Order of two Bloch levels at Γ in a tetragonal lattice with space group P4/nmm

A particle in the infinite continuum has H = −∇² + V, with

V = 1.5 C₁ − C₂
C₁ = cos z
C₂ = sin x sin 2z + sin y sin 2z

The coordinates are the phases bᵢ·r of the cell's reciprocal basis, so ∇² = ∂x² + ∂y² + 1.5∂z², with energies in units of ħ²b₁²/2m. Reciprocal vectors G = (h, j, l) have integer entries, and |G|² = h² + j² + 1.5l².

At Bloch vector k = (0, 0, 0), sector A is even under (x, y, z) → (−x + π, y, z), and odd under (x, −y + π, z) and (−x, y + π, −z). Sector B is even under (−x + π, y, z), and odd under (−y + π, −x + π, z) and (x + π, y + π, −z). Bound their lowest levels, E_A and E_B, and Δ = E_B − E_A.

Bounds are rounded outwards (lower ones down, upper ones up). Percentages and bounds on Δ come from the printed numbers.

Term by term V ≥ −(1.5×1 + 1×2) = −3.5, and subdividing the cell proves V ≥ v = −3.13.

Sector A has symmetrized waves of kinetic energy 1, 2.5, 3.5, …, of which nine are needed.

function | kinetic energy t | mean square
f₁ = cos y | 1 | 1/2
f₂ = cos y cos z | 2.5 | 1/4
f₃ = sin x cos y sin z | 3.5 | 1/8
f₄ = sin 2y sin z | 5.5 | 1/4
f₅ = cos y cos 2z | 7 | 1/4
f₆ = sin x cos y sin 2z | 8 | 1/8
f₇ = sin 2y sin 2z | 10 | 1/4
f₈ = sin x cos y sin 3z | 15.5 | 1/8
f₉ = sin 2y sin 3z | 17.5 | 1/4

C₁f₁ = f₂
C₂f₁ = f₆ + (1/2) f₇
Vf₁ = 1.5 f₂ − f₆ − 0.5 f₇
C₁f₂ = (1/2) f₁ + (1/2) f₅
C₂f₂ = (1/2) f₃ + (1/4) f₄ + (1/2) f₈ + (1/4) f₉
Vf₂ = 0.75 f₁ − 0.5 f₃ − 0.25 f₄ + 0.75 f₅ − 0.5 f₈ − 0.25 f₉

So f₁ has energy θ = 1, and squared couplings (after normalization) w₂ = 1.5²/2 = 1.125, w₆ = 1²/4 = 0.25 and w₇ = 0.5²/2 = 0.125. Orthogonal to f₁ and f₂, H ≥ t + v ≥ 3.5 − 3.13 = 0.37. So E = 0.17 is a lower bound if the Schur complement of H − E on f₁ and f₂ is nonnegative. Each other function lowers that by at most the product of its couplings over t + v − E, which leaves 1/2 × [[a, b], [b, c]], with
a = 0.83 − 0.25/4.7 − 0.125/6.7 ≥ 0.758
c = 1.165 − 0.0625/0.2 − 0.03125/2.2 − 0.28125/3.7 − 0.0625/12.2 − 0.03125/14.2 ≥ 0.754
b = 0.75
As a > 0 and ac ≥ b², E_A ≥ 0.17. From above, f₁ + u f₂ has energy (1 + 1.5 u + 1.25 u²)/(1 + 0.5 u²), and u = −0.73 gives E_A ≤ 0.46.

Sector B starts at t = 1, 2.5, 5, …, of which six are needed.

function | t | mean square
g₁ = sin x − sin y | 1 | 1
g₂ = sin x cos z − sin y cos z | 2.5 | 1/2
g₃ = cos 2x sin z − cos 2y sin z | 5.5 | 1/2
g₄ = sin x cos 2z − sin y cos 2z | 7 | 1/2
g₅ = cos 2x sin 2z − cos 2y sin 2z | 10 | 1/2
g₆ = cos 2x sin 3z − cos 2y sin 3z | 17.5 | 1/2

C₁g₁ = g₂
C₂g₁ = −(1/2) g₅
Vg₁ = 1.5 g₂ + 0.5 g₅
C₁g₂ = (1/2) g₁ + (1/2) g₄
C₂g₂ = −(1/4) g₃ − (1/4) g₆
Vg₂ = 0.75 g₁ + 0.25 g₃ + 0.75 g₄ + 0.25 g₆

Here θ = 1, and w₂ = 1.5²/2 = 1.125 and w₅ = 0.5²/2 = 0.125. Keeping g₁ and g₂, with E = 0.39 below 5 − 3.13:
a = 0.61 − 0.125/6.48 ≥ 0.59
c = 1.055 − 0.03125/1.98 − 0.28125/3.48 − 0.03125/13.98 ≥ 0.956
b = 0.75
As a > 0 and ac ≥ b², E_B ≥ 0.39. From above, g₁ + u g₂ has energy (1 + 1.5 u + 1.25 u²)/(1 + 0.5 u²), and u = −0.73 gives E_B ≤ 0.46.

So far −0.07 ≤ Δ ≤ 0.29, which leaves the order open. Now let P project on a sector's n functions of least kinetic energy, listed above or not. Ritz's upper bound ignores the rest. Schur's lower bound keeps the couplings to them, but lowers V to −3.13 among them. Aronszajn's lowers W = V + 3.13 ≥ 0 to WP(PWP)⁻¹PW, and also bounds the second level, which Temple's inequality needs.

sector | n | Ritz (upper) | Schur | Aronszajn | Temple | (upper − best lower)/splitting | time
A | 1 | 1.00 | −1.17 | −0.88 | no bound | 4294% | 4 ms
A | 3 | 0.45 | 0.32 | 0.33 | 0.08 | 274% | 4 ms
A | 8 | 0.440 | 0.329 | 0.340 | 0.206 | 228% | 4 ms
A | 18 | 0.3777 | 0.3718 | 0.3720 | 0.3471 | 13% | 4 ms
A | 42 | 0.37313 | 0.37296 | 0.37297 | 0.37153 | 0.37% | 7 ms
A | 94 | 0.3729896 | 0.3729854 | 0.3729854 | 0.3729255 | 0.0096% | 18 ms
A | 209 | 0.37298574 | 0.37298572 | 0.37298572 | 0.37298561 | 4.6×10⁻⁵% | 75 ms
B | 1 | 1.00 | −1.16 | −0.88 | −1.18 | 4294% | 4 ms
B | 3 | 0.451 | 0.391 | 0.395 | 0.320 | 128% | 3 ms
B | 7 | 0.430 | 0.411 | 0.412 | 0.379 | 41% | 4 ms
B | 16 | 0.4181 | 0.4164 | 0.4165 | 0.4093 | 3.7% | 5 ms
B | 36 | 0.4167803 | 0.4167701 | 0.4167702 | 0.4166698 | 0.023% | 9 ms
B | 80 | 0.41677114 | 0.41677112 | 0.41677112 | 0.41677099 | 4.6×10⁻⁵% | 12 ms

Hence 0.04378538 ≤ Δ ≤ 0.04378542, and A is lower. Among all the levels at this k (uncertified), E_A is shared by bands 3 and 4 and E_B is band 5.

First-order perturbation theory gives Δ = 0, missing the splitting. Second order gives 1 − 1.125/1.5 − 0.25/7 − 0.125/9 ≈ 0.2004 for A, which is provably too low, by about 394% of |Δ|. For B it gives 1 − 1.125/1.5 − 0.125/9 ≈ 0.2361, which is provably too low, by about 413% of |Δ|.

Against E_B ≈ 0.41677, at n = 7 the Ritz value, 0.42963, is 0.01286 too high and the Schur bound, 0.41126, is 0.00551 too low. The omitted part of the state has mean kinetic energy 10.4 and mean potential −0.4 (uncertified), where the bound assumes −3.13. Giving every omitted function the least of their kinetic energies, 10, makes the Schur bound 0.40997, which multiplies its error by 1.2. Using the floor −3.5 instead makes the Schur bound 0.41015, which multiplies its error by 1.2.